Lowest energy at 3/2 flux quanta per cell in an oblique lattice with plane group p1

A spinless charge in the infinite plane has H = (−i∇ − A)² + V, with

V = 0.1 C₁ − 0.1 C₂ − 0.05 C₃
C₁ = cos x
C₂ = sin y
C₃ = cos(x + y)

The coordinates are the phases bᵢ·r of the cell's reciprocal basis, so ∇² = ∂x² + 0.5∂x∂y + 1.25∂y², with energies in units of ħ²b₁²/2m. Reciprocal vectors G = (h, j) have integer entries, and |G|² = h² + 0.5hj + 1.25j². Lengths are in units of 1/b₁. The field B = curl A is uniform, and B times the cell's area is 2π × 3/2. Bound the bottom E₀ of the spectrum.

Bounds are rounded outwards (lower ones down, upper ones up) unless marked ≈, and the factors exp(−X/2) and √(1 − exp(−X)) below are rounded up. Percentages come from the printed numbers.

The cell's area is 4π²/√1.1875, so B ≈ 0.26015262, and without V the Landau levels are (2n + 1)B. Term by term V ≥ −(0.1×1 + 0.1×1 + 0.05×1) = −0.25, and subdividing the cell proves V ≥ v = −0.221. Hence E₀ ≥ B + v ≥ 0.0391. By the diamagnetic inequality, E₀ is also at least its value with no field, which plane waves put above −0.0095. To mix the two, let K = (−i∇ − A)² ≥ B and write H = 0.8K + (0.2K + V). The bracket is at least the bottom of −0.2∇² + V, which plane waves put above −0.0444. So E₀ ≥ 0.8B − 0.0444 ≥ 0.1637, better than either.

Let P project on the lowest Landau level. It turns a wave exp(iG·r) into exp(−X/2) times a unitary, with X = |G|²/2B. These are the waves of V and V²:

wave | G² | sum of coefficients' sizes ≤ | X | exp(−X/2) ≤
C₁ | 1 | 1 | 1.92 | 0.383
C₂ | 1.25 | 1 | 2.402 | 0.301
C₃ | 2.75 | 1 | 5.29 | 0.072
C₄ = sin x | 1 | 1 | 1.92 | 0.383
C₅ = cos y | 1.25 | 1 | 2.402 | 0.301
C₆ = sin(x − y) | 1.75 | 1 | 3.36 | 0.187
C₇ = sin(x + y) | 2.75 | 1 | 5.29 | 0.072
C₈ = cos 2x | 4 | 1 | 7.69 | 0.022
C₉ = cos 2y | 5 | 1 | 9.61 | 0.009
C₁₀ = cos(2x + y) | 6.25 | 1 | 12.0 | 0.003
C₁₁ = sin(x + 2y) | 7 | 1 | 13.5 | 0.002
C₁₂ = cos(2x + 2y) | 11 | 1 | 21.1 | 0.001

So ‖PVP‖ ≤ 0.1×0.383 + 0.1×0.301 + 0.05×0.072 = 0.072. Each wave leaks out of the level with amplitude √(1 − exp(−X)), so the squared coupling to higher levels is at most (0.1×0.924 + 0.1×0.954 + 0.05×0.998)² ≤ 0.0566. It's also at most ‖PV²P‖, and
V² = 0.01125 − 0.005 C₄ − 0.005 C₅ + 0.01 C₆ − 0.01 C₇ + 0.005 C₈ − 0.005 C₉ − 0.005 C₁₀ + 0.005 C₁₁ + 0.00125 C₁₂
makes that at most 0.01125 + 0.005×0.383 + 0.005×0.301 + 0.01×0.187 + 0.01×0.072 + 0.005×0.022 + 0.005×0.009 + 0.005×0.003 + 0.005×0.002 + 0.00125×0.001 ≤ 0.0175. The two blocks of H are at least B − 0.072 ≥ 0.18815 and 3B + v ≥ 0.55945. The 2×2 matrix with that diagonal and squared coupling 0.0175 gives E₀ ≥ 0.1458, which is no improvement. From above, the level's Gaussian state damps each wave by exp(−X). Centred at (1, 1/2)π, where C₁ ≈ −1.00, C₂ ≈ 1.00 and C₃ ≈ 0, it gives E₀ ≤ 0.2365.

The unitaries for (1, 0) and (0, 1) commute up to exp(±2πi × 2/3), so they reduce to 3×3 clock and shift matrices, times phases exp(iθ₁) and exp(iθ₂). Now let P keep N levels. At each θ, Ritz's method gives an upper bound. Any E < (2N + 1)B + v is a lower one if no eigenvalue falls below it on subtracting [PV²P − (PVP)²]/[(2N + 1)B + v − E] (Schur). The best state's energy is stationary in θ, so a grid of half-spacing δ misses it by at most ½Σ|V(G)|(|h| + |j|)²δ² ≈ 0.200δ², an allowance that the lower bounds include.

N | (2N + 1)B + v | E₀ ≥ | E₀ ≤ | width/(B − E₀) | allowance for θ | time
1 | 0.56 | 0.1885 | 0.2130 | 46% | 0.00068 | 0.2 s
2 | 1.08 | 0.2029 | 0.2129 | 19% | 7.5×10⁻⁵ | 0.3 s
4 | 2.12 | 0.2064 | 0.2082 | 3.4% | 8.4×10⁻⁶ | 0.4 s
8 | 4.20 | 0.206786 | 0.206871 | 0.16% | 8.4×10⁻⁶ | 0.6 s
20 | 10.45 | 0.2067967 | 0.2068052 | 0.016% | 8.4×10⁻⁶ | 1.7 s

So 0.2067967 ≤ E₀ ≤ 0.2068052, and the lattice lowers the energy by between 0.0533474 and 0.0533560. The lowest level's upper bound alone finds 88% of the proved 0.0533474. At other fields:

flux quanta | B | E₀ | B − E₀
0 | 0 | [−0.0095, −0.0094] | [0.0094, 0.0095]
1 | 0.17344 | [0.1273, 0.1275] | [0.0459, 0.0462]
3/2 | 0.26015262 | [0.2067967, 0.2068052] | [0.0533474, 0.0533560]
4 | 0.69374 | [0.5937, 0.5938] | [0.0999, 0.1001]